Barta's bound for the Heisenberg model on a 14-site fragment of the body-centred cubic lattice

For 14 spins 1/2, H = Σ Sᵢ·Sⱼ over 24 bonds: 1–3, 1–4, 1–5, 2–6, 3–6, 3–8, 3–9, 4–6, 4–7, 4–9, 5–8, 5–9, 6–10, 6–11, 6–12, 7–10, 7–12, 8–11, 9–11, 9–12, 9–13, 10–14, 11–14, 12–14. Bound the lowest energy E with total Sᶻ = 1, and the step from E to the lowest energy with Sᶻ = 2.

Bounds are rounded outwards (lower ones down, upper ones up) unless marked “about”. Errors and the step's range come from the printed bounds.

Rotating the sublattice {1,6,7,8,9,14} by π about z (Marshall) makes every exchange element −1/2, so E ≥ min Hψ/ψ for any ψ > 0 on the 3003 configurations with 6 spins down. By Lieb–Mattis the ground state has spin (8 − 6)/2 = 1, so E is its energy. If a counts antiparallel bonds, ψ = 1 has Hψ/ψ = 6 − a. As a is at most 24 and averages 24×2×6×8/(14×13) = 1152/91, −18 ≤ E ≤ −6.659.

Take ψ = tᵃ with t = 1.23. Exchanging an antiparallel bond's spins adds −½t^(the change in a) to the diagonal energy. The worst configuration at each a:
a | configurations | down spins of the worst | Hψ/ψ
24 | 1 | {1,6,7,8,9,14} | −6 − ½(4t⁻⁴ + 10t⁻⁵ + 2t⁻⁷ + 8t⁻⁸) ≥ −9.649
22 | 1 | {3,4,5,10,11,12} | −5 − ½(4t⁻⁴ + 10t⁻⁵ + 8t⁻⁶) ≥ −8.805
20 | 16 | {1,6…10} | −4 − ½(t⁴ + t⁻¹ + 3t⁻³ + 4t⁻⁴ + 4t⁻⁵ + 4t⁻⁶ + t⁻⁷ + 2t⁻⁸) ≥ −8.828
19 | 20 | {1,6,8,9,10,12} | −3.5 − ½(2t + 2 + t⁻¹ + 2t⁻² + 3t⁻³ + 5t⁻⁴ + 3t⁻⁵ + t⁻⁶) ≥ −9.373
18 | 15 | {1,2,8,9,10,12} | −3 − ½(t + 1 + 5t⁻¹ + 4t⁻² + 3t⁻³ + 3t⁻⁴ + t⁻⁵) ≥ −9.109
17 | 76 | {3,4,5,6,11,12} | −2.5 − ½(t⁵ + t³ + 4t⁻¹ + 4t⁻³ + 6t⁻⁴ + t⁻⁵) ≥ −9.028
16 | 146 | {1,6,8,10,12,13} | −2 − ½(t³ + t² + 4 + 5t⁻¹ + 3t⁻² + 2t⁻³) ≥ −9.249
15 | 266 | {1,6,7,8,11,12} | −1.5 − ½(2t⁴ + 2t + 2 + 4t⁻¹ + 3t⁻² + 2t⁻³) ≥ −9.174
14 | 387 | {4,5,6,9,10,11} | −1 − ½(4t² + 6t + 4) ≥ −9.716
13 | 556 | {3,4,6,9,10,11} | −0.5 − ½(t⁴ + 2t³ + t² + 7t + 2) ≥ −9.567
12 | 648 | {3,4,6,9,11,12} | −½(2t⁵ + 2t³ + 8t) ≥ −9.597
11 | 464 | {2,3,4,6,9,11} | 0.5 − ½(t⁵ + t⁴ + 3t³ + t² + 5t) ≥ −8.675
10 | 251 | {1,5,7,8,10,14} | 1 − ½(2t⁷ + 8t) ≥ −8.180
9 | 112 | {1,2,3,4,6,10} | 1.5 − ½(2t⁶ + 3t⁴ + t³ + t² + t + 1) ≥ −8.199
8 | 32 | {1,2,4,6,7,10} | 2 − ½(t⁸ + 2t⁴ + t³ + 3t² + t) ≥ −6.724
7 | 10 | {2,4,6,7,10,12} | 2.5 − ½(2t⁶ + 2t⁴ + t³ + t² + t) ≥ −5.554
6 | 2 | {1,3,5,8,9,13} | 3 − ½(t⁸ + t⁴ + 2t³ + 2t²) ≥ −4.138
So E ≥ −9.716. Raising t worsens the row a = 14, and lowering it a = 24. Numerically, those values of a hold 8.3% and 23% of the true state's weight.

For comparison, H is the sum of the stars of 3 and 6 bonds around {1,6,7,8,9,14}, with the minima −(3 + 2)/4 and −(6 + 2)/4, so E ≥ −4×1.25 − 2×2 = −9.

The eigenvector certifies −8.42617 ≤ E ≤ −8.42616. Barta's and Rayleigh's bounds, each optimized, with parameters counted after symmetry and errors relative to that upper end:
  tᵃ (1 parameter): −9.694 (15%) and −7.959 (5.5%)
  a factor per bond and site (13 parameters, 0.2 s): −9.002 (6.8%) and −8.293 (1.6%)
  + pairs at distance 2 (28 parameters, 0.4 s): −8.853 (5.1%) and −8.359 (0.80%)
  + all pairs (33 parameters, 0.3 s): −8.787 (4.3%) and −8.368 (0.69%)
Rayleigh's best t is about 1.284, and at its unrounded value Barta's bound is about −10.7.

With 5 spins down, such functions give [−7.957, −7.558]. So by them alone the step lies between −7.957 + 8.368 = 0.411 and −7.558 + 8.787 = 1.229. That sector's eigenvector certifies [−7.58757, −7.58756], and the two eigenvectors narrow the difference to [0.83859, 0.83861].